Choosing operators to bound the splitting between two spin states: one B=C bond of the molecule C=BCl with its C–B bond stretched to 2.25 Å

The molecule CH₂BCl (SMILES C=BCl), with its C–B bond stretched from 1.38 to 2.25 Å. We keep 4 electrons in 4 atom-centred combinations of RHF/6-31G orbitals, and freeze the other 26. They are 1 = sp(C→B), 2 = sp(B→C), 3 = p(C), 4 = p(B).

Let a_p and b_p remove an up and a down electron from orbital p, and E_pq = a_p†a_q + b_p†b_q. Then H = Σ h_pq E_pq + ½ Σ (pq|rs) (E_pq E_rs − δ_qr E_ps) is defined by these rounded integrals, with h_pq = h_qp and (pq|rs) = (qp|rs) = (rs|pq). Any others are set to zero. That can drop small repulsion integrals, apart from their mean field, which we add to h. With that and the rounding, this H is only a model of the active space. Energies are in millihartree.
h11 = −1520, h22 = −1464, h33 = −1347, h44 = −1142, h12 = −153, h34 = −34
(11|11) = 692, (11|22) = 331, (11|33) = 533, (11|44) = 252, (22|22) = 560, (22|33) = 269, (22|44) = 453, (33|33) = 541, (33|44) = 218, (44|44) = 459
(12|12) = 7, (13|13) = 40, (23|23) = 2, (24|24) = 79, (34|34) = 3
(11|12) = −19, (11|34) = −4, (22|34) = −4, (33|12) = −17, (33|34) = −5, (44|34) = −10
(12|34) = 3, (13|14) = 2, (13|23) = 2, (13|24) = 10, (14|24) = 2, (23|24) = 2

Let E₁ be the lowest energy of this finite-basis H for 4 electrons with total spin 0 (sector 1), and E₂ that for 4 electrons with total spin 1 (sector 2), in the same orbitals. To bound E₂ − E₁ we need both energies from both sides. ⟨H⟩ is linear in the moments γ_pq = ⟨E_pq⟩ and Γ(pq|rs) = ⟨E_pq E_rs⟩ − δ_qr γ_ps, the spin-free one- and two-electron reduced density matrices (RDMs). As H is real, we can take the state to be real, with γ_pq = γ_qp and Γ(pq|rs) = Γ(rs|pq) = Γ(qp|sr). Minimizing ⟨H⟩ over all values of the moments that meet a chosen set of necessary conditions is a semidefinite program, and gives a lower bound (the variational 2-RDM method, or bootstrap).

Our operators are the excitations E_pq, the triplet excitations M_pq = √6 b_p†a_q, the singlet pairs S_pq = b_q a_p + b_p a_q, the triplet pairs T_pq = √6 a_q a_p, the hole pairs S† and T†, and c_p = √2 a_p and c†. The square roots only clear fractions. Averaging a state over all directions of its spin leaves γ and Γ unchanged, so we always do so, for trial states too. Then γ and Γ determine the averages of our operators' products. Normal ordering gives
⟨E_pq†E_rs⟩ = δ_pr γ_qs + Γ(qp|rs)
⟨M_pq†M_rs⟩ = 3δ_pr γ_qs − Γ(qp|rs) − 2Γ(qs|rp)
⟨S_pq†S_rs⟩ = Γ(pr|qs) + Γ(ps|qr)
⟨T_pq†T_rs⟩ = Γ(pr|qs) − Γ(ps|qr)
For holes, add 2δ_pq w_rs + 2δ_rs w_pq − δ_ps w_rq − δ_rq w_ps to each Γ(pq|rs), where w = δ − γ.

The N-representability conditions that we impose are:
- Sum rules, two for the number of electrons and one for the total spin: in sector 1, Σ γ_pp = 4, Σ_r Γ(pq|rr) = 3γ_pq and Σ_r Γ(pr|rq) = 0, and in sector 2, Σ γ_pp = 4, Σ_r Γ(pq|rr) = 3γ_pq and Σ Γ(pq|qp) = −4.
- Box bounds: 0 ≤ γ_pp ≤ 2, 0 ≤ Γ(pp|qq) ≤ 4, and any other γ is within ±1 and Γ within ±2.
- ⟨A†A⟩ ≥ 0 for each single operator A above.
- The square O†O has ⟨O†O⟩ ≥ 0 for every real combination O of the operators in a chosen basis, so that their moment matrix ⟨A†B⟩ is positive semidefinite. It has a block for each type of operator, and the constant 1 counts as type E. Complete blocks give the P (S, T), Q (S†, T†) and G (E, M) conditions.

This H is small enough to diagonalize, so we do that first. To make a trial state for each sector, we take the main kets of its exact lowest state, and optimize and round their amplitudes. Each trial state, which we don't normalize, gives an upper bound. In its kets, pq creates the singlet pair a_p†b_q† + a_q†b_p†, pp creates a_p†b_p†, and a lone p creates a_p†.
ψ₁ = 50|12 34⟩ + 42|22 33⟩ + 34|22 34⟩ + 26|11 34⟩ + 26|12 33⟩ + 12|11 44⟩ + 12|12 44⟩ + 12|13 24⟩ + 9|11 33⟩ − 6|11 22⟩ + 5|22 44⟩ − 5|33 44⟩
Its energy is U₁ ≈ −3777.896. The orbitals hold 0.84, 1.16, 1.18 and 0.82 electrons.

ψ₂ = 20|12 3 4⟩ + 14|22 3 4⟩ + 11|11 3 4⟩ + 3|34 1 2⟩ − 2|24 1 3⟩
Its energy is U₂ ≈ −3730.779, and its correlation energy, counted from the determinant of its most occupied natural orbitals, is 38. The orbitals hold 0.93, 1.07, 1.00 and 1.00 electrons. We also solve each sector with complete blocks beforehand, and use those bounds and the exact energies to decide when to stop.

Each sector's gap is its U minus its lower bound, a gain is a rise of that bound, and the window on E₂ − E₁ is the sum of the two gaps. We use one basis for both sectors. We start with the operators that act only within orbitals {1, 2}:
Block E: 1, E11, E12, E21, E22
Block M: M11, M12, M21, M22
Block S: S11, S12, S22
Block S†: S11†, S12†, S22†
Block T: T12
Block T†: T12†
Block c: c1, c2
Block c†: c1†, c2†
The bounds are then −4675 and −4694.

At each step we look for single operators or groups of up to three that would rule out either sector's minimizer, and shortlist them by cheap estimates that use the trial states. We try each candidate by solving both sectors again, and keep the one that narrows the window most per operator. Those that we show or work through are picked afterwards: the winner, the best for each sector alone, and a sample that favours the better ones. We give each with the lowest eigenvalue that its block would have at each sector's minimizer. It can gain only where that is negative. Choices are made before rounding, and ties or very near ties are broken arbitrarily. Gains, losses and computed bounds follow from the rounded gaps, so a very small gain or loss shows as zero. Moments, matrix entries, weights and other diagnostics are each rounded from unrounded values, so they can disagree in the last digits, or show as zero when small. Numbers are computed in floating point unless they are called proved. Proved bounds are rounded outwards, and their differences come from the printed numbers. By the minimizer we mean the optimal moments, taken near their analytic centre if they aren't unique.

The dual solution is a certificate: it writes ⟨H⟩ as the bound plus nonnegative terms, such as weighted squares. A term's slack is its value in ψ, so the slacks add up to the gap and show where the bound, or ψ, falls short. In a tight certificate, an operator's square can therefore have a large weight only if the operator nearly annihilates ψ. A certificate's split into squares isn't unique, so squares that we quote in different places can come from different splits.

Step 1. The gaps are 897 and 963. We try 21 candidates, and show 6.
Sector 1. The off-diagonal moments that lower the minimizer's energy most, relative to ψ₁, are Γ(24|24) = −2 (−0.04 in ψ₁; coefficient 79 in ⟨H⟩, counting every term with this moment), Γ(13|13) = −2 (−0.04 in ψ₁; coefficient 40 in ⟨H⟩) and Γ(13|24) = −2 (0.04 in ψ₁; coefficient 20 in ⟨H⟩).
Sector 2. Slack in each block or other part of the certificate, leaving out any that rounds to zero: box bounds 625, single operators 333, E 2, M 2, T† 1.
Sector 2. Terms with most slack, taking at most one from each block: 79(2 + Γ(24|24)) has 158; 92(1 − γ34) has 92.
Sector 2. Off the diagonal, the energy is lowered most by Γ(24|24) = −2 (0.00 in ψ₂; coefficient 79 in ⟨H⟩), Γ(13|13) = −2 (0.00 in ψ₂; coefficient 40 in ⟨H⟩), γ34 = 1 (0.00 in ψ₂; coefficient −68 in ⟨H⟩) and Γ(13|24) = −2 (0.00 in ψ₂; coefficient 20 in ⟨H⟩).
The minimizer in sector 2 has Γ(13|32) = −2 (−0.45 in ψ₂; coefficient 4 in ⟨H⟩) and Γ(12|33) = 2 (0.88 in ψ₂; coefficient −34 in ⟨H⟩). For A = T13, B = T23 and C = T14,
⟨A†A⟩ = Γ(11|33) − Γ(13|31) = 0
⟨A†B⟩ = Γ(12|33) − Γ(13|32) = 4, ⟨B†B⟩ = Γ(22|33) − Γ(23|32) = 3
⟨A†C⟩ = Γ(11|34) − Γ(13|41) = 1.5, ⟨B†C⟩ = Γ(12|43) − Γ(13|42) = 0, ⟨C†C⟩ = Γ(11|44) − Γ(14|41) = 3
So O = A − 0.7B − 0.2C has ⟨O†O⟩ = −4.6, against 0.42 in ψ₂.
add | eigenvalue in sector 1 | in sector 2 | gain in sector 1 | in sector 2
E33 | −1.9 | −1.9 | 384 | 383
E44 | −1.4 | −1.4 | 384 | 383
M13, M23, M31 | −8.5 | −7.5 | 81 | 81
S33†, S44† | −11 | −11 | 259 | 262
S44† | −5.6 | −5.6 | 162 | 164
T13, T14, T23 | −1.7 | −3.0 | 25 | 16
We keep E33, which counts the electrons in p(C).

Step 2. The gaps are 513 and 580. We try 19 candidates, and show 6.
The minimizer in sector 2 has Γ(24|24) = −2 (0.00 in ψ₂; coefficient 79 in ⟨H⟩), Γ(22|22) = 0.32 and Γ(44|44) = 0. For O = S44 + 0.9 S22,
⟨O†O⟩ = 2Γ(44|44) + 1.62Γ(22|22) + 3.6Γ(24|24) = 0.00 + 0.52 − 7.20 = −6.68, against 0.59 in ψ₂.
add | eigenvalue 1 | eigenvalue 2 | gain 1 | gain 2
E24, E31, E42 | −4.0 | −4.0 | 238 | 236
E24, E42 | −2.0 | −2.0 | 158 | 156
E34 | −3.4 | −4.2 | 58 | 52
S44 | −4.9 | −4.9 | 162 | 162
S33† | −6.9 | −6.9 | 91 | 91
S33†, S44† | −11 | −11 | 255 | 255
We keep S44, which takes a singlet pair from p(B).

Step 3. The gaps are 351 and 418. We try 21 candidates, and show 7.
Sector 1. Terms with most slack: 40(2 + Γ(13|13)) has 78; 20(2 + Γ(13|24)) has 41; 20(2 + Γ(13|42)) has 34.
Sector 1. Off the diagonal, the energy is lowered most by Γ(13|13) = −2 (−0.04 in ψ₁; coefficient 40 in ⟨H⟩), Γ(13|24) = −2 (0.04 in ψ₁; coefficient 20 in ⟨H⟩), Γ(34|44) = 2 (0.20 in ψ₁; coefficient −20 in ⟨H⟩) and Γ(13|42) = −2 (−0.32 in ψ₁; coefficient 20 in ⟨H⟩).
Sector 2. Off the diagonal, the energy is lowered most by Γ(13|13) = −2 (0.00 in ψ₂; coefficient 40 in ⟨H⟩), γ34 = 1 (0.00 in ψ₂; coefficient −68 in ⟨H⟩), Γ(13|24) = −2 (0.00 in ψ₂; coefficient 20 in ⟨H⟩) and Γ(13|42) = −2 (0.00 in ψ₂; coefficient 20 in ⟨H⟩).
The minimizer in sector 1 has Γ(12|43) = −2 (0.89 in ψ₁; coefficient 6 in ⟨H⟩), Γ(33|34) = 2 (0.51 in ψ₁; coefficient −10 in ⟨H⟩), γ11 = 0.97, γ33 = 0.99, Γ(12|21) = 0.69, Γ(12|33) = 0.95, Γ(33|33) = 0 and Γ(34|43) = 0.99. For O = E33 − E43 − 0.8 E21,
⟨O†O⟩ = [γ33 + Γ(33|33)] + [γ33 + Γ(34|43)] + 0.64[γ11 + Γ(12|21)] − 2Γ(33|34) − 1.6Γ(12|33) + 1.6Γ(12|43) = 0.99 + 1.98 + 1.06 − 4.00 − 1.52 − 3.20 = −4.69, against 3.1 in ψ₁.
add | eigenvalue 1 | eigenvalue 2 | gain 1 | gain 2
E23, E31 | −1.6 | −2.0 | 8 | 8
E43 | −2.7 | −3.6 | 67 | 61
M44 | −0.20 | −3.8 | 15 | 22
S33 | −7.3 | −7.3 | 92 | 93
S34 | −5.5 | −6.5 | 41 | 38
S33† | −6.9 | −6.9 | 88 | 88
S34† | −4.9 | −5.8 | 16 | 16
We keep S33, which takes a singlet pair from p(C). The new certificate in sector 2 has S33 in the square of S33 + 0.55 S11 + 0.05 S12 + 0.04 S44 + …, with weight 18, and its cross terms with S33 supply all of the coefficient 40 of Γ(13|13) in ⟨H⟩.

Step 4. The gaps are 258.5 and 325. We try 18 candidates, and show 9.
The minimizer in sector 1 has Γ(13|42) = −2 (−0.32 in ψ₁; coefficient 20 in ⟨H⟩), Γ(12|43) = −2 (0.89 in ψ₁; coefficient 6 in ⟨H⟩), γ11 = 0.95, γ33 = 1.05, Γ(11|22) = 0.65, Γ(12|21) = 0.65, Γ(33|44) = 0.91 and Γ(34|43) = 0.91. For O = M21 − M43,
⟨O†O⟩ = [3γ11 − 2Γ(11|22) − Γ(12|21)] + [3γ33 − 2Γ(33|44) − Γ(34|43)] + 2[Γ(12|43) + 2Γ(13|42)] = 0.90 + 0.42 − 12.00 = −10.68, against 2.5 in ψ₁.
add | eigenvalue 1 | eigenvalue 2 | gain 1 | gain 2
E34 | −3.4 | −4.2 | 57.6 | 51
E43 | −2.7 | −3.5 | 67.3 | 60
M33 | −0.23 | −3.2 | 11.1 | 13
M34 | −8.8 | −8.0 | 57.7 | 46
M43 | −8.7 | −7.9 | 55.0 | 47
S34 | −6.4 | −7.4 | 50.1 | 41
S14†, S23† | −3.0 | −3.2 | 18.0 | 20
S33† | −0.80 | −0.75 | 5.8 | 5
S44† | −0.33 | −0.32 | 5.7 | 5
We keep E43, which moves an electron from p(C) to p(B).

Step 5. The gaps are 191.2 and 264.5. We try 17 candidates, and show 5.
Sector 1. Terms with most slack: 20(2 + Γ(13|24)) has 41; 20(2 + Γ(13|42)) has 34; the square of S44 + 0.6 S33 + 0.35 S11 + 0.32 S22 + … with weight 27 has 26.
Sector 1. Off the diagonal, the energy is lowered most by Γ(13|24) = −2 (0.04 in ψ₁; coefficient 20 in ⟨H⟩), Γ(13|42) = −2 (−0.32 in ψ₁; coefficient 20 in ⟨H⟩), Γ(24|42) = −0.95 (−0.61 in ψ₁; coefficient 79 in ⟨H⟩) and γ34 = 1 (0.71 in ψ₁; coefficient −68 in ⟨H⟩).
The minimizer in sector 1 has Γ(13|14) = −2 (−0.01 in ψ₁; coefficient 4 in ⟨H⟩), Γ(11|11) = 0.27, Γ(33|44) = 0.91 and Γ(34|43) = 0.91. For O = S11 + 0.9 S34,
⟨O†O⟩ = 2Γ(11|11) + 0.81[Γ(33|44) + Γ(34|43)] + 3.6Γ(13|14) = 0.54 + 1.47 − 7.20 = −5.19, against 1.6 in ψ₁.
add | eigenvalue 1 | eigenvalue 2 | gain 1 | gain 2
E34 | −0.66 | −0.71 | 24.0 | 28.2
M13, M23, M41 | −6.6 | −5.2 | 18.3 | 8.6
M33 | −0.22 | −3.2 | 8.9 | 14.1
M43 | −3.0 | −5.1 | 21.5 | 32.2
S34 | −4.3 | −4.4 | 28.5 | 33.9
We keep S34, which takes a singlet pair from p(C) and p(B). The new certificate in sector 2 has S34 in the square of S34 − 0.96 S33 − 0.66 S44 + 0.06 S11 + …, with weight 17, and its cross terms with S34 supply all of the coefficient 4 of Γ(13|14) in ⟨H⟩.

Step 6. The gaps are 162.7 and 230.6. We try 17 candidates, and show 10.
Sector 2. Slack by part: box bounds 109, single operators 86, E 13, M 6, S 17.
Sector 2. Terms with most slack: 20(2 + Γ(13|24)) has 40; 20(2 + Γ(13|42)) has 40.
Sector 2. Off the diagonal, the energy is lowered most by γ34 = 0.82 (0.00 in ψ₂; coefficient −68 in ⟨H⟩), Γ(13|24) = −2 (0.00 in ψ₂; coefficient 20 in ⟨H⟩), Γ(13|42) = −2 (0.00 in ψ₂; coefficient 20 in ⟨H⟩) and Γ(24|24) = −0.22 (0.00 in ψ₂; coefficient 79 in ⟨H⟩).
The minimizer in sector 2 has Γ(13|42) = −2 (0.00 in ψ₂; coefficient 20 in ⟨H⟩) and Γ(23|42) = −2 (0.00 in ψ₂; coefficient 4 in ⟨H⟩). For A = M34, B = M12 and C = M22,
⟨A†A⟩ = 3γ44 − 2Γ(33|44) − Γ(34|43) = 0.56
⟨A†B⟩ = −Γ(12|43) − 2Γ(13|42) = 3.49, ⟨B†B⟩ = 3γ22 − 2Γ(11|22) − Γ(12|21) = 1.37
⟨A†C⟩ = −Γ(22|34) − 2Γ(23|42) = 3.20, ⟨B†C⟩ = −3Γ(12|22) = −1.60, ⟨C†C⟩ = 3γ22 − 3Γ(22|22) = 1.91
So O = A − 0.8B − 0.7C has ⟨O†O⟩ = −9.5, against 2.1 in ψ₂.
add | eigenvalue 1 | eigenvalue 2 | gain 1 | gain 2
E31, E42 | −1.8 | −1.9 | 38.7 | 38.6
E34 | −0.34 | −0.28 | 10.2 | 8.9
M34 | −2.9 | −5.2 | 23.8 | 36.1
M43 | −2.6 | −5.0 | 22.3 | 35.5
S33† | −1.3 | −1.1 | 20.3 | 18.6
S34† | −1.3 | −1.3 | 19.8 | 18.2
S34†, S44† | −2.0 | −1.9 | 33.9 | 30.8
S44† | −0.47 | −0.49 | 15.5 | 15.3
T34 | −2.7 | −2.6 | 26.6 | 25.9
T34† | −2.7 | −2.6 | 26.6 | 26.4
We keep M34, which moves an electron from p(B) to p(C) and flips its spin. The new certificate in sector 2 has M34 in the square of M34 − 0.66 M12 − 0.13 M11 − 0.13 M22, with weight 7.6, and its cross terms with M34 supply all of the coefficient 20 of Γ(13|42) in ⟨H⟩.

Step 7. The gaps are 138.9 and 194.5. We try 14 candidates, and show 7.
Sector 1. Terms with most slack: 20(2 + Γ(13|24)) has 41; the square of S44 + 0.82 S11 + 0.77 S22 + 0.57 S34 + … with weight 7.8 has 32; the square of S24† with weight 65 has 18.
Sector 1. Off the diagonal, the energy is lowered most by Γ(13|24) = −2 (0.04 in ψ₁; coefficient 20 in ⟨H⟩), Γ(24|24) = −0.30 (−0.04 in ψ₁; coefficient 79 in ⟨H⟩) and Γ(24|42) = −0.83 (−0.61 in ψ₁; coefficient 79 in ⟨H⟩).
The minimizer in sector 1 has Γ(13|24) = −2 (0.04 in ψ₁; coefficient 20 in ⟨H⟩) and Γ(14|23) = 0.75 (0.09 in ψ₁; coefficient 0 in ⟨H⟩). For A = T12† and B = T34†,
⟨A†A⟩ = 6 − 3γ11 − 3γ22 + Γ(11|22) − Γ(12|21) = 0
⟨A†B⟩ = Γ(13|24) − Γ(14|23) = −2.75, ⟨B†B⟩ = 6 − 3γ33 − 3γ44 + Γ(33|44) − Γ(34|43) = 0
So O = A + B has ⟨O†O⟩ = −5.5, against 0.03 in ψ₁.
add | eigenvalue 1 | eigenvalue 2 | gain 1 | gain 2
E24, E31 | −2.0 | −2.0 | 39.8 | 39.9
M33 | −0.51 | −3.3 | 15.4 | 30.2
M43 | −1.2 | −1.4 | 7.9 | 8.0
M44 | −0.51 | −3.8 | 15.4 | 29.0
S44† | −0.53 | −0.51 | 23.3 | 16.9
T34 | −2.7 | −2.6 | 27.3 | 26.6
T34† | −2.7 | −2.6 | 27.3 | 27.1
We keep T34†, which puts a triplet pair into p(C) and p(B).

Step 8. The gaps are 111.6 and 167.4. We try 13 candidates, and show 6.
The minimizer in sector 2 has γ34 = 0.82 (0.00 in ψ₂; coefficient −68 in ⟨H⟩) and Γ(23|24) = −0.54 (0.00 in ψ₂; coefficient 4 in ⟨H⟩). For A = S22†, B = S33†, C = S12† and D = S34†,
⟨A†A⟩ = 4 − 4γ22 + 2Γ(22|22) = 0.53
⟨A†B⟩ = 2Γ(23|23) = −0.77, ⟨B†B⟩ = 4 − 4γ33 + 2Γ(33|33) = 0.28
⟨A†C⟩ = −2γ12 + 2Γ(12|22) = −0.75, ⟨B†C⟩ = 2Γ(13|23) = −0.92, ⟨C†C⟩ = 2 − γ11 − γ22 + Γ(11|22) + Γ(12|21) = 1.26
⟨A†D⟩ = 2Γ(23|24) = −1.08, ⟨B†D⟩ = −2γ34 + 2Γ(33|34) = −0.69, ⟨C†D⟩ = Γ(13|24) + Γ(14|23) = −1.28, ⟨D†D⟩ = 2 − γ33 − γ44 + Γ(33|44) + Γ(34|43) = 1.32
So O = A + B + 0.9C + 0.9D has ⟨O†O⟩ = −6.9, against 0.19 in ψ₂.
add | eigenvalue 1 | eigenvalue 2 | gain 1 | gain 2
E24, E31, E42 | −1.2 | −1.2 | 55.3 | 49.0
E34 | −0.32 | −0.16 | 7.9 | 8.4
M33 | −0.49 | −3.3 | 16.4 | 29.8
S33†, S34† | −2.3 | −2.2 | 43.0 | 37.4
S33†, S34†, S44† | −2.6 | −2.5 | 50.8 | 48.9
S34† | −1.3 | −1.3 | 38.1 | 31.2
We keep S34†, which puts a singlet pair into p(C) and p(B).

Step 9. The gaps are 73.5 and 136.2. We try 14 candidates, and show 7.
Sector 1. Terms with most slack: the square of S24† with weight 57 has 15; the square of M22 + 0.96 M11 + 0.77 M34 − 0.27 M12 + … with weight 16 has 11; the square of S12† + 0.74 S11† + 0.6 S22† + 0.28 S34† with weight 31 has 7.
The minimizer in sector 2 has Γ(14|42) = −2 (−0.43 in ψ₂; coefficient 4 in ⟨H⟩), γ11 = 0.90, γ22 = 1.12, γ44 = 0.88, Γ(11|22) = 0.67, Γ(12|12) = 0.28, Γ(12|21) = 0.58, Γ(12|44) = 0.71 and Γ(44|44) = 0.09. For O = M44 − 0.9 M21 − 0.8 M12,
⟨O†O⟩ = [3γ44 − 3Γ(44|44)] + 0.81[3γ11 − 2Γ(11|22) − Γ(12|21)] + 0.64[3γ22 − 2Γ(11|22) − Γ(12|21)] + 3.4[Γ(12|44) + 2Γ(14|42)] − 4.32Γ(12|12) = 2.37 + 0.63 + 0.92 − 11.19 − 1.21 = −8.48, against 3.2 in ψ₂.
add | eigenvalue 1 | eigenvalue 2 | gain 1 | gain 2
E13, E24 | −0.84 | −0.74 | 14.9 | 14.3
E14, E24 | −0.19 | −2.0 | 0.0 | 8.0
E34 | −0.55 | −0.15 | 5.6 | 6.6
M33 | −0.39 | −3.3 | 4.8 | 25.5
M43 | −0.94 | −1.2 | 4.8 | 6.5
M44 | −0.40 | −3.7 | 4.8 | 21.8
S44† | −0.61 | −0.81 | 11.1 | 14.1
We keep M33, which flips the spin in p(C).

Step 10. The gaps are 68.7 and 110.7. We try 13 candidates, and show 10.
The minimizer in sector 1 has Γ(24|24) = −0.24 (−0.04 in ψ₁; coefficient 79 in ⟨H⟩) and Γ(23|24) = −0.21 (0.00 in ψ₁; coefficient 4 in ⟨H⟩). For A = S22†, B = S44† and C = S34†,
⟨A†A⟩ = 4 − 4γ22 + 2Γ(22|22) = 0.41
⟨A†B⟩ = 2Γ(24|24) = −0.48, ⟨B†B⟩ = 4 − 4γ44 + 2Γ(44|44) = 0.99
⟨A†C⟩ = 2Γ(23|24) = −0.41, ⟨B†C⟩ = −2γ34 + 2Γ(34|44) = −1.14, ⟨C†C⟩ = 2 − γ33 − γ44 + Γ(33|44) + Γ(34|43) = 1.37
So O = A + B + 0.8C has ⟨O†O⟩ = −1.2, against 0.42 in ψ₁.
add | eigenvalue 1 | eigenvalue 2 | gain 1 | gain 2
E14, E24 | −0.042 | −2.0 | 1.0 | 8.0
E31, E42 | −0.68 | −0.66 | 11.6 | 10.2
E34 | −0.63 | −0.23 | 6.5 | 4.9
M44 | 0 | −3.9 | 0.0 | 18.2
S13, S23, S24 | −0.67 | −0.64 | 21.6 | 13.0
S23, S24 | −0.56 | −0.63 | 19.2 | 10.5
S13†, S14† | −0.56 | −0.81 | 14.9 | 11.7
S14†, S24† | −0.16 | −2.1 | 10.5 | 8.9
S33† | −0.70 | −0.68 | 7.2 | 6.0
S44† | −0.73 | −0.66 | 16.9 | 11.1
We keep S44†, which puts a singlet pair into p(B). To see why S44† and S34† go together, note that S44†|12 33⟩ = −S34†|12 34⟩. These kets have amplitudes 26 and 50 in ψ₁, so they cancel in S44† + 0.52 S34†. Its square averages to 0.17 in ψ₁, against 0.83 for S44† alone. The new certificate in sector 1 has S44† in the square of S44† + 0.68 S34† + 0.57 S11† + 0.56 S12† + …, with weight 13, and its cross terms with S44† supply −35 of the coefficient −68 of γ34 in ⟨H⟩.

Step 11. The gaps are 51.8 and 99.6. We try 12 candidates, and show 7.
Sector 1. Slack by part: single operators 18, E 12, M 12, S 6, S† 3, T† 1.
Sector 2. Slack by part: box bounds 6, single operators 42, E 10, M 33, S 4, S† 1, T† 4.
Sector 2. Terms with most slack: the square of M34 − 0.79 M12 + 0.36 M11 − 0.36 M33 + … with weight 7.5 has 20; the square of E24 with weight 46 has 12; the square of S14 with weight 14 has 10.
Sector 2. Off the diagonal, the energy is lowered most by γ34 = 0.54 (0.00 in ψ₂; coefficient −68 in ⟨H⟩), Γ(13|42) = −0.80 (0.00 in ψ₂; coefficient 20 in ⟨H⟩), Γ(13|31) = −0.87 (−0.55 in ψ₂; coefficient 40 in ⟨H⟩) and Γ(24|42) = −0.84 (−0.73 in ψ₂; coefficient 79 in ⟨H⟩).
The minimizer in sector 2 has Γ(14|42) = −2 (−0.43 in ψ₂; coefficient 4 in ⟨H⟩), γ44 = 0.84, Γ(14|41) = −0.81 and Γ(24|42) = −0.84. For O = E14 + E24,
⟨O†O⟩ = [γ44 + Γ(14|41)] + [γ44 + Γ(24|42)] + 2Γ(14|42) = 0.03 + 0.00 − 4.00 = −3.97, against 0.18 in ψ₂.
add | eigenvalue 1 | eigenvalue 2 | gain 1 | gain 2
E13, E14, E24 | −0.55 | −2.2 | 9.8 | 19.8
E14, E23, E24 | −0.27 | −2.2 | 8.7 | 15.2
E14, E24 | −0.029 | −2.0 | 0.8 | 8.0
M32, M41, M42 | −1.2 | −1.6 | 5.1 | 6.5
M43 | −0.92 | −1.4 | 8.5 | 10.4
M44 | 0 | −3.8 | 0.0 | 18.7
S13†, S14†, S24† | −0.61 | −2.2 | 18.4 | 20.6
We keep M43, which moves an electron from p(C) to p(B) and flips its spin. The new certificate in sector 2 has M43 in the square of M11 + 0.61 M21 + 0.49 M22 − 0.2 M43 + …, with weight 20, and its cross terms with M43 supply 10 of the coefficient 20 of Γ(13|42) in ⟨H⟩.

Step 12. The gaps are 43.3 and 89.2. We try 11 candidates, and show 8.
The minimizer in sector 2 has Γ(14|42) = −2 (−0.43 in ψ₂; coefficient 4 in ⟨H⟩), γ11 = 0.89, γ22 = 1.15, γ44 = 0.85, Γ(11|22) = 0.71, Γ(12|12) = 0.24, Γ(12|21) = 0.52, Γ(12|44) = 0.65 and Γ(44|44) = 0.05. For O = M44 − 0.9 M21 − 0.8 M12,
⟨O†O⟩ = [3γ44 − 3Γ(44|44)] + 0.81[3γ11 − 2Γ(11|22) − Γ(12|21)] + 0.64[3γ22 − 2Γ(11|22) − Γ(12|21)] + 3.4[Γ(12|44) + 2Γ(14|42)] − 4.32Γ(12|12) = 2.40 + 0.59 + 0.97 − 11.39 − 1.04 = −8.47, against 3.2 in ψ₂.
add | eigenvalue 1 | eigenvalue 2 | gain 1 | gain 2
E14, E24 | −0.056 | −2.0 | 1.8 | 8.0
E34 | −0.69 | −0.28 | 5.5 | 3.8
M44 | 0 | −3.8 | 0.0 | 18.9
S13, S23, S24 | −0.64 | −0.57 | 13.1 | 8.1
S14, S24 | −0.15 | −1.4 | 6.8 | 5.4
S14†, S24† | −0.15 | −2.1 | 9.4 | 8.7
S33† | −0.51 | −0.53 | 2.0 | 5.1
T14, T24 | 0 | −1.0 | 0.0 | 3.9
We keep M44, which flips the spin in p(B).

Step 13. The gaps are 43.3 and 70.3. We try 9 candidates, and show 5.
Sector 2. Terms with most slack: the square of M22 + 0.53 M11 + 0.38 M12 − 0.37 M44 + … with weight 26 has 20; the square of E24 with weight 51 has 14; the square of E31 with weight 29 has 11.
The minimizer in sector 1 has Γ(12|34) = −0.51 (0.47 in ψ₁; coefficient 6 in ⟨H⟩) and Γ(22|34) = 1.11 (0.84 in ψ₁; coefficient −8 in ⟨H⟩). For A = E22, B = E21 and C = E34,
⟨A†A⟩ = γ22 + Γ(22|22) = 1.66
⟨A†B⟩ = γ12 + Γ(12|22) = 1.37, ⟨B†B⟩ = γ11 + Γ(12|21) = 1.49
⟨A†C⟩ = Γ(22|34) = 1.11, ⟨B†C⟩ = Γ(12|34) = −0.51, ⟨C†C⟩ = γ44 + Γ(34|43) = 1.61
So O = A − 0.9B − 0.8C has ⟨O†O⟩ = −1.1, against 0.60 in ψ₁.
add | eigenvalue 1 | eigenvalue 2 | gain 1 | gain 2
E34 | −0.69 | −0.33 | 5.5 | 2.5
M13, M14, M23 | −1.3 | −0.22 | 5.6 | 0.3
S13, S23, S24 | −0.64 | −0.53 | 13.1 | 8.0
S13†, S14†, S24† | −0.64 | −0.53 | 15.0 | 9.8
S33† | −0.51 | −0.63 | 2.0 | 4.1
We keep S13†, S14† and S24†. Note that S24†|11 34⟩ = −S14†|12 34⟩. These kets have amplitudes 26 and 50 in ψ₁, so they cancel in S24† + 0.52 S14†. Its square averages to 0.019 in ψ₁, against 0.27 for S24† alone. The new certificate in sector 1 has S14† in the square of S24† + 0.44 S14† + 0.19 S13†, with weight 67, and its cross terms with S14† supply −58 of the coefficient −306 of γ12 in ⟨H⟩.

Step 14. The gaps are 28.25 and 60.5. We try 9 candidates, and show 7.
Sector 1. Slack by part: single operators 0.9, E 6.4, M 9.0, S 5.8, S† 5.6, T 0.1, T† 0.5.
Sector 1. Terms with most slack: the square of M21 − 0.7 M43 + 0.65 M44 − 0.34 M22 + … with weight 8.8 has 5; the square of S33 + 0.61 S11 − 0.57 S34 − 0.28 S44 + … with weight 16 has 5; the square of E11 + 0.73 E33 − 0.36 E12 − 1.53 + … with weight 224 has 5.
The minimizer in sector 2 has Γ(13|31) = −0.90 (−0.55 in ψ₂; coefficient 40 in ⟨H⟩) and γ33 = 1.11 (1.00 in ψ₂). For A = S13† and B = S23†,
⟨A†A⟩ = 2 − γ11 − γ33 + Γ(11|33) + Γ(13|31) = 0.01
⟨A†B⟩ = −γ12 + Γ(12|33) + Γ(13|32) = −0.37, ⟨B†B⟩ = 2 − γ22 − γ33 + Γ(22|33) + Γ(23|32) = 0.35
So O = A + 0.6B has ⟨O†O⟩ = −0.31, against 0.10 in ψ₂.
add | eigenvalue 1 | eigenvalue 2 | gain 1 | gain 2
E13, E23, E31 | −0.29 | −0.41 | 5.35 | 8.4
E32, E41, E42 | −0.12 | −0.35 | 4.63 | 7.6
E34 | −0.010 | −0.087 | 0.18 | 1.6
E41, E42 | −0.10 | −0.31 | 2.61 | 6.3
S13, S14, S24 | −0.17 | −0.44 | 7.40 | 16.7
S14, S24 | −0.14 | −0.34 | 6.97 | 14.7
S23† | −0.17 | −0.34 | 6.85 | 6.9
We keep S23†, which puts a singlet pair into sp(B→C) and p(C). The operator S23† + 0.9 S13† puts an electron into the bonding combination of sp(B→C) and sp(C→B), φ2 + 0.9φ1 (where φ_p is orbital p), which already holds 1.89 electrons. So its square averages to only 0.083 in ψ₂, against 0.52 for S23† alone. The new certificate in sector 2 has S23† in the square of S13† + 0.37 S23† + 0.32 S24† + 0.15 S14†, with weight 43, and its cross terms with S23† supply 4.9 of the coefficient 6 of Γ(12|43) in ⟨H⟩.

Step 15. The gaps are 21.40 and 53.6. We try 10 candidates, and show 6.
Sector 2. Slack by part: E 5, M 26, S 5, S† 14, T† 4.
The minimizer in sector 2 has Γ(13|23) = −0.22 (0.00 in ψ₂; coefficient 4 in ⟨H⟩) and Γ(13|13) = −0.16 (0.00 in ψ₂; coefficient 40 in ⟨H⟩). For A = S33†, B = S11† and C = S12†,
⟨A†A⟩ = 4 − 4γ33 + 2Γ(33|33) = 0.07
⟨A†B⟩ = 2Γ(13|13) = −0.32, ⟨B†B⟩ = 4 − 4γ11 + 2Γ(11|11) = 0.86
⟨A†C⟩ = 2Γ(13|23) = −0.44, ⟨B†C⟩ = −2γ12 + 2Γ(11|12) = −0.97, ⟨C†C⟩ = 2 − γ11 − γ22 + Γ(11|22) + Γ(12|21) = 1.14
So O = A + 0.8B + 0.7C has ⟨O†O⟩ = −1.0, against 0.02 in ψ₂.
add | eigenvalue 1 | eigenvalue 2 | gain 1 | gain 2
E31, E42 | −0.16 | −0.0037 | 3.75 | 0.0
E32, E41, E42 | −0.046 | −0.35 | 0.75 | 6.5
S14, S24 | −0.021 | −0.27 | 0.69 | 11.4
S33† | −0.41 | −0.65 | 2.68 | 6.9
T13, T14, T23 | −0.33 | 0.35 | 2.28 | 0.0
T14†, T23†, T24† | −0.33 | −0.070 | 2.28 | 0.4
We keep S33†, which puts a singlet pair into p(C).

Step 16. The gaps are 18.72 and 46.7. We try 8 candidates, and show 7.
Sector 1. Slack by part: E 8.1, M 4.2, S 2.4, S† 3.8, T† 0.2.
Sector 1. Terms with most slack: the square of E33 − 0.8 E22 − 0.45 E12 − 0.34 + … with weight 67 has 5.3; the square of M44 + 0.77 M34 + 0.54 M21 − 0.41 M22 + … with weight 11 has 2.7.
Sector 1. Off the diagonal, the energy is lowered most by Γ(13|42) = −0.52 (−0.32 in ψ₁; coefficient 20 in ⟨H⟩), γ34 = 0.76 (0.71 in ψ₁; coefficient −68 in ⟨H⟩) and Γ(12|33) = 1.07 (1.02 in ψ₁; coefficient −34 in ⟨H⟩).
Sector 2. Terms with most slack: the square of M21 − 0.58 M22 + 0.44 M44 + 0.37 M12 + … with weight 19 has 23; the square of S13† + 0.41 S23† + 0.27 S24† + 0.14 S14† with weight 43 has 8.
Sector 2. Off the diagonal, the energy is lowered most by γ34 = 0.31 (0.00 in ψ₂; coefficient −68 in ⟨H⟩), Γ(13|31) = −0.84 (−0.55 in ψ₂; coefficient 40 in ⟨H⟩) and Γ(13|42) = −0.44 (0.00 in ψ₂; coefficient 20 in ⟨H⟩).
The minimizer in sector 2 has Γ(13|31) = −0.84 (−0.55 in ψ₂; coefficient 40 in ⟨H⟩), Γ(13|32) = −0.30 (−0.45 in ψ₂; coefficient 4 in ⟨H⟩), Γ(23|32) = −0.75 (−0.48 in ψ₂; coefficient 2 in ⟨H⟩), Γ(11|33) = 0.89, Γ(12|33) = 0.94 and Γ(22|33) = 1.36. For O = S13 − 0.7 S23,
⟨O†O⟩ = [Γ(11|33) + Γ(13|31)] + 0.49[Γ(22|33) + Γ(23|32)] − 1.4[Γ(12|33) + Γ(13|32)] = 0.05 + 0.30 − 0.90 = −0.55, against 0.061 in ψ₂.
add | eigenvalue 1 | eigenvalue 2 | gain 1 | gain 2
E31, E41, E42 | −0.21 | −0.49 | 5.53 | 8.5
E31, E42 | −0.18 | −0.25 | 4.63 | 2.2
E34 | −0.043 | −0.31 | 2.36 | 3.0
E41, E42 | 0 | −0.25 | 0.00 | 5.4
S13, S23 | −0.019 | −0.37 | 0.27 | 11.0
S14, S24 | −0.012 | −0.25 | 0.22 | 9.8
T13, T14, T23 | −0.38 | 0.058 | 3.56 | 0.0
We keep S13 and S23. The operator S23 − 1.1 S13 takes an electron from the antibonding combination of sp(B→C) and sp(C→B), φ2 − 1.1φ1, which holds only 0.11 electrons. So its square averages to only 0.094 in ψ₂, against 0.59 for S23 alone. The new certificate in sector 2 has S23 in the square of S13 − 0.6 S23, with weight 34.

Step 17. The gaps are 18.45 and 35.7. We try 10 candidates, and show 7.
The minimizer in sector 2 has Γ(12|43) = 0.78 (0.00 in ψ₂; coefficient 6 in ⟨H⟩). For A = E34, B = E12 and C = E11,
⟨A†A⟩ = γ44 + Γ(34|43) = 0.54
⟨A†B⟩ = Γ(12|43) = 0.78, ⟨B†B⟩ = γ22 + Γ(12|21) = 1.63
⟨A†C⟩ = Γ(11|34) = 0.13, ⟨B†C⟩ = γ12 + Γ(11|12) = 1.12, ⟨C†C⟩ = γ11 + Γ(11|11) = 1.15
So O = A − 0.9B + 0.7C has ⟨O†O⟩ = −0.21, against 0.41 in ψ₂.
add | eigenvalue 1 | eigenvalue 2 | gain 1 | gain 2
E13, E24 | −0.16 | −0.27 | 4.40 | 1.9
E31, E42 | −0.16 | −0.18 | 4.36 | 0.8
E34 | −0.044 | −0.27 | 2.73 | 1.6
E41, E42 | 0 | −0.39 | 0.00 | 13.4
S14 | −0.00024 | −0.031 | 0.00 | 0.2
S14, S24 | −0.0073 | −0.39 | 0.05 | 15.1
T13, T14, T23 | −0.35 | −0.051 | 3.43 | 0.0
We keep S14 and S24. Note that S24|22 3 4⟩ = S14|12 3 4⟩. These kets have amplitudes 14 and 20 in ψ₂, so they cancel in S24 − 0.7 S14. Its square averages to 0.038 in ψ₂, against 0.34 for S24 alone. The new certificate in sector 2 has S14 in the square of S24 − 0.64 S14 − 0.03 S23 + …, with weight 41, and its cross terms with S14 supply 1.5 of the coefficient 6 of Γ(12|43) in ⟨H⟩.

With 21 operators added, the gaps are 18.40 and 20.57. We stop here to keep the program small. Complete blocks would leave 5.25 and 13.33. This is what each of the earlier choices is now worth:
operators | loss in sector 1 if removed | in sector 2
E33 | 301 | 323
S44 | 6.72 | 10.3
S33 | 1.50 | 7.47
E43 | 1.21 | 1.97
S34 | 4.44 | 13.6
M34 | 0.37 | 2.94
T34† | 38.1 | 36.1
S34† | 8.64 | 6.74
M33 | 0.00 | 0.94
S44† | 5.93 | 5.79
M43 | 0.75 | 0.92
M44 | 0.00 | 1.59
S13†, S14†, S24† | 2.87 | 28.3
S23† | 0.00 | 10.3
S33† | 1.97 | 3.48
S13, S23 | 0.10 | 16.3

The sum-of-squares certificate for the conditions that we chose, rounded to rational numbers and verified in exact arithmetic, proves E₁ ≥ −3796.30. These are some of its main squares:
weight | operator | slack
256 | E11 + 0.56 E33 − 0.31 E12 − 1.46 + … | 3.3
73 | S24† + 0.5 S14† + 0.13 S13† + 0.09 S23† | 1.1
52 | E22 − 0.65 E33 + 0.32 E12 − 0.45 + … | 1.4
13 | S12† + 0.99 S22† + 0.67 S11† + 0.46 S44† + … | 0.8
The operator E11 − 0.8 E12 takes an electron from the antibonding combination of sp(C→B) and sp(B→C), φ1 − 0.8φ2, which holds only 0.11 electrons. So its square averages to only 0.21 in ψ₁, against 1.0 for E11 alone.

The sum-of-squares certificate for the conditions that we chose, rounded to rational numbers and verified in exact arithmetic, proves E₂ ≥ −3751.36. These are some of its main squares:
weight | operator | slack
249 | E11 + 0.61 E33 − 0.3 E12 − 1.51 + … | 1.7
61 | S24† + 0.51 S14† + 0.09 S13† + 0.06 S23† | 2.2
42 | S24 − 0.64 S14 − 0.06 S23 + 0.05 S13 | 1.5
13 | M21 − 0.52 M12 + 0.52 M11 − 0.35 M22 + … | 2.9
The operator E11 − 0.9 E12 takes an electron from the antibonding combination of sp(C→B) and sp(B→C), φ1 − 0.9φ2, which holds only 0.11 electrons. So its square averages to only 0.25 in ψ₂, against 1.2 for E11 alone.

With the trial states, we have proved −3796.30 ≤ E₁ ≤ −3777.89 and −3751.36 ≤ E₂ ≤ −3730.77, and so 26.53 ≤ E₂ − E₁ ≤ 65.53. In particular, sector 1 is the lower. This holds for this rounded H, and is not a bound for the real molecule. Our earlier diagonalization gave E₂ − E₁ ≈ 45.88.